9 + 7 unequal charges on the sphere S² with the long-range repulsion −r

16 classical particles lie on the unit sphere in ℝ³: 9 of kind A with charge q = 1 and 7 of kind B with charge q = 2. A pair at chord distance r has the energy qq′ times −r. Enclose the lowest total energy E₀.

Bounds are rounded outwards (lower ones down, upper ones up). Unless stated otherwise, gaps come from the printed bounds.

With t = x·y = 1 − r²/2, two unit charges have f(t) = −(2 − 2t)^(1/2). The zonal polynomials of S² are P₁ = t, P₂ = (3t² − 1)/2, P₃ = (5t³ − 3t)/2, P₄ = (35t⁴ − 30t² + 3)/8, … By the addition theorem, Σ_ij z_i z_j P_k(t_ij) ≥ 0 for any weights z.

First take z = q. Then any h = Σ c_k P_k ≤ f with c₁, c₂, … ≥ 0 gives E₀ ≥ [529c₀ − 37h(1)]/2, as Σq = 23 and Σq² = 37. That is the Delsarte–Yudin problem for M = 529/37 ≈ 14.297 equal particles. If their low multipoles vanished, a particle's partners would have Σ t^j = M⟨t^j⟩ − 1, with the uniform average ⟨t^j⟩, that is −1, 3.7658, −1, 1.8595, −1, 1.0425, … The best h of degree m touches f at the nodes t of their Gauss or Radau rule, with weights w, and proves 18.5 Σ w f. The table uses the unrounded t and w.
m | t (w) | f(t) | lower bound
1 | −0.075 (13.3) | −1.466 | −360.8
2 | −1 (3.26), 0.225 (10.04) | −2.000, −1.245 | −351.79
3 | −0.624 (6.37), 0.430 (6.92) | −1.802, −1.068 | −349.253
4 | −1 (1.34), −0.395 (6.34), 0.506 (5.62) | −2.000, −1.670, −0.9940 | −348.765
5 | −0.849 (2.75), −0.250 (5.48), 0.533 (5.07) | −1.923, −1.581, −0.9664 | −348.670

A single h touches f at the same t for all pairs, whatever their charges. Instead give pairs of the kinds a and b their own h_ab = c_ab + Σ G_k[a, b] P_k ≤ f. If the matrices G_k are positive semidefinite, each multipole term T_k = ½ Σ_ij q_i q_j G_k[a_i, a_j] P_k(t_ij) is nonnegative, and E is a constant plus Σ_pairs qq′(f − h_ab) + Σ T_k. A certificate of degree 4, checked in interval arithmetic, is
h_AA = −1.34201 + 0.7817 P₁ + 0.1625 P₂ + 0.0574 P₃ + 0.0186 P₄
h_AB = −1.34365 + 0.7737 P₁ + 0.1528 P₂ + 0.0474 P₃ + 0.0118 P₄
h_BB = −1.34624 + 0.7658 P₁ + 0.1438 P₂ + 0.0393 P₃ + 0.0075 P₄
The G_k pass an exact positivity test, with determinants 1.4×10⁻⁵, 2.0×10⁻⁵, 9.1×10⁻⁶, 2.6×10⁻⁷. The constant is qq′c_ab for each pair, less ½q² Σ_k G_k[a, a] for each particle:
E₀ ≥ 36 × (−1.34201) + 126 × (−1.34365) + 84 × (−1.34624) − 4.5 × 1.0202 − 14 × 0.9564 = −348.67692.

Semidefinite programs give the best certificates. The middle columns are the dual optimum's nearest shell with at least 0.05 partners, as t (partners), and are uncertified.
degree | A around A | A around B | B around B | lower bound | seconds
1 | −0.015 (8) | −0.065 (9) | −0.117 (6) | −360.7 | 0.1
2 | 0.311 (6.64) | 0.239 (6.36) | 0.162 (4.79) | −351.74 | 0.1
4 | 0.644 (4.2) | 0.517 (2.96) | 0.394 (3.36) | −348.671 | 0.2
5 | 0.712 (2.95) | 0.541 (3.04) | 0.394 (3.1) | −348.5435 | 0.3
6 | 0.71 (3.29) | 0.554 (2.44) | 0.399 (3.42) | −348.5299 | 0.3
10 | 0.707 (3.88) | 0.561 (1.7) | 0.418 (3.68) | −348.5152 | 0.5
18 | 0.709 (3.83) | 0.562 (1.7) | 0.418 (3.68) | −348.5147 | 0.8

The best of 800 numerical descents (point group Cs) has its nearest pairs in these ranges (up to four in a row).
pairs | t (partners) | energy of all such pairs
A around A | 0.76 to 0.61 (3.56), 0.34 (0.44), 0.14 to 0.02 (2.67), −0.26 (0.22) | −41.15207
A around B | 0.6 to 0.48 (2), 0.06 to −0.08 (1.71), −0.18 (0.29), −0.25 (0.29) | −192.65122
B around B | 0.46 to 0.38 (3.43), −0.43 to −0.56 (2.29), −1 (0.29) | −114.69637
So −348.5147 ≤ E₀ ≤ −348.4996. Relative to the correlation energy (the 20.50 saved over random positions), the gap is 0.83% with a single h of degree 5, and with matrices 60% at degree 1, 16% at 2, 0.84% at 4, 0.21% at 5, 0.15% at 6, 0.076% at 10 and 0.074% at 18.

From unrounded values, the last gap comes from f − h on AB pairs (20%), T₇ (13%), f − h on AA pairs (12%), T₄ (9%) and other terms, each no larger (46% in all). In the degree-18 certificate, the top eigenvectors of G₁, G₂, …, times the charges, weight a B 1.97, 1.84, 1.57, 1.16 times as much as an A, against the charge ratio 2.